Gap between bands −2 and −1 in the continuum model of graphene twisted by 1°

Write wave vectors in the basis of two unit moiré reciprocal vectors, the second 60° anticlockwise of the first, so that G has integer entries and K = (1/3, 1/3). In one valley and in meV, layer 1 has 300 σ·p with p = k + G + K, and layer 2 has 300 σ·p with p = k + G − K. Tunnelling from 2 to 1 is T = Σ (100 σ·n) exp(iq·r), over q = (−1/3, −1/3), (2/3, −1/3), (−1/3, 2/3), where n is q's direction turned anticlockwise by 90°. Number the bands in order as …, −1, 1, …, continuing from the bare cones. Bound Δ = min E₋₁(k) − max E₋₂(k).

Bounds, including those on ‖W‖ and |k| below, are rounded outwards (lower ones down, upper ones up). Percentages and bounds on Δ come from the printed numbers.

T has two off-diagonal entries, each 100 times a sum of three phases. So W, which is all of H but the kinetic term, has ‖W‖ ≤ 3×100 = 300.

H has no lowest level, so a truncated matrix A gives no bound by itself. In the window |E| < 160, and for |k| ≤ 0.578, an omitted wave keeps a margin d = 300(|G ± K| − 0.578) − 300 − 160. If every d is positive, the omitted block of H − E has an inverse between ±1/d, even while W is being switched on. So by the Schur complement, with N states kept, bands −2 and −1 lie between levels N/2 − 1 and N/2 of A − R and the same levels of A + R, where R = Σ W|p⟩⟨p|W/d over the omitted states. A bound counts only if it falls inside the window. Where a coarse search puts the edges:

states | least d | E₋₂ at Γ, in A | certified | E₋₁ at Γ, in A | certified
24 | 300(√(7/3) − 0.578) − 460 ≈ −175 | −95.82 | no bound | −1.91 | no bound
48 | 300(√(13/3) − 0.578) − 460 ≈ −9 | −95.46 | no bound | −1.80 | no bound
108 | 300(√(25/3) − 0.578) − 460 ≈ 233 | −95.529 | [−95.530, −95.528] | −1.882 | [−1.883, −1.881]

In A, E₋₂ is too low with 24 states and too high with 48 states, and E₋₁ is too low with 24 states and too high with 48 states. Threefold rotations leave 1/3 of the zone, a polygon with corners Γ = (0, 0), M′ = (1/2, −1/2), M = (0, 1/2), K′ = (2/3, −1/3) and K = (1/3, 1/3).

k | bare cones | E₋₂ | E₋₁
Γ | −173, −173 | [−95.6, −95.5] | [−1.9, −1.8]
M′ | −87, −87 | [−124.8, −124.7] | [−0.8, −0.7]
K | −173, 0 | [−137.2, −137.1] | [−0.1, 0.1]
K′ | −173, 0 | [−137.2, −137.1] | [−0.1, 0.1]

A is affine in k. On a triangle, the top Ritz value of A + R in the centre's states up to band −2 is convex, and so greatest at a corner. Six triangles give E₋₂ ≤ −74.0:

corners | top Ritz value there
Γ, M, (1/6, 1/6) | −74.0, −112.1, −110.2
Γ, (1/3, −1/6), K | −74.0, −100.6, −114.2
Γ, M′, (1/3, −1/6) | −74.0, −112.1, −110.2
(1/6, 1/6), M, K | −108.1, −117.8, −133.4
(1/3, −1/6), M′, K′ | −108.1, −117.8, −133.4
(1/3, −1/6), K′, K | −104.9, −125.5, −110.1

For E₋₁, add to A − R a large multiple of the projector on the centre's states up to band −2. By its rank, the least eigenvalue is still at most the level that bounds E₋₁. That is concave, and so least at a corner. Six triangles give E₋₁ ≥ −28.4:

corners | least eigenvalue there
Γ, M, (1/6, 1/6) | −21.2, −16.7, −3.8
Γ, (1/3, −1/6), K | −21.2, −11.7, −28.4
Γ, M′, (1/3, −1/6) | −21.2, −16.7, −3.8
(1/6, 1/6), M, K | −7.5, −7.1, −6.2
(1/3, −1/6), M′, K′ | −7.5, −7.1, −6.2
(1/3, −1/6), K′, K | −9.8, −14.5, −26.3

Conversely, E₋₂ ≥ −95.530 at Γ and E₋₁ ≤ −1.881 there too, so Δ ≤ 93.649. The slack is the distance to that, as a share of its size. Now bisect the worst cell repeatedly, each half keeping its parent's bound if that is better.

triangles | max E₋₂ ≤ | min E₋₁ ≥ | Δ ≥ | slack | time
6 + 6 | −74.0 | −28.4 | 45.6 | 51% | 0.2 s
24 + 24 | −94.6 | −7.5 | 87.1 | 7.0% | 1.2 s
100 + 100 | −95.52 | −2.69 | 92.83 | 0.87% | 5.0 s
100 + 400 | −95.528 | −1.894 | 93.634 | 0.016% | 12 s

So 93.634 ≤ Δ ≤ 93.649 meV. Discarding the cells whose bounds rule them out puts the maximum within 0.0046 of Γ and the minimum within 0.22 of Γ, up to symmetry.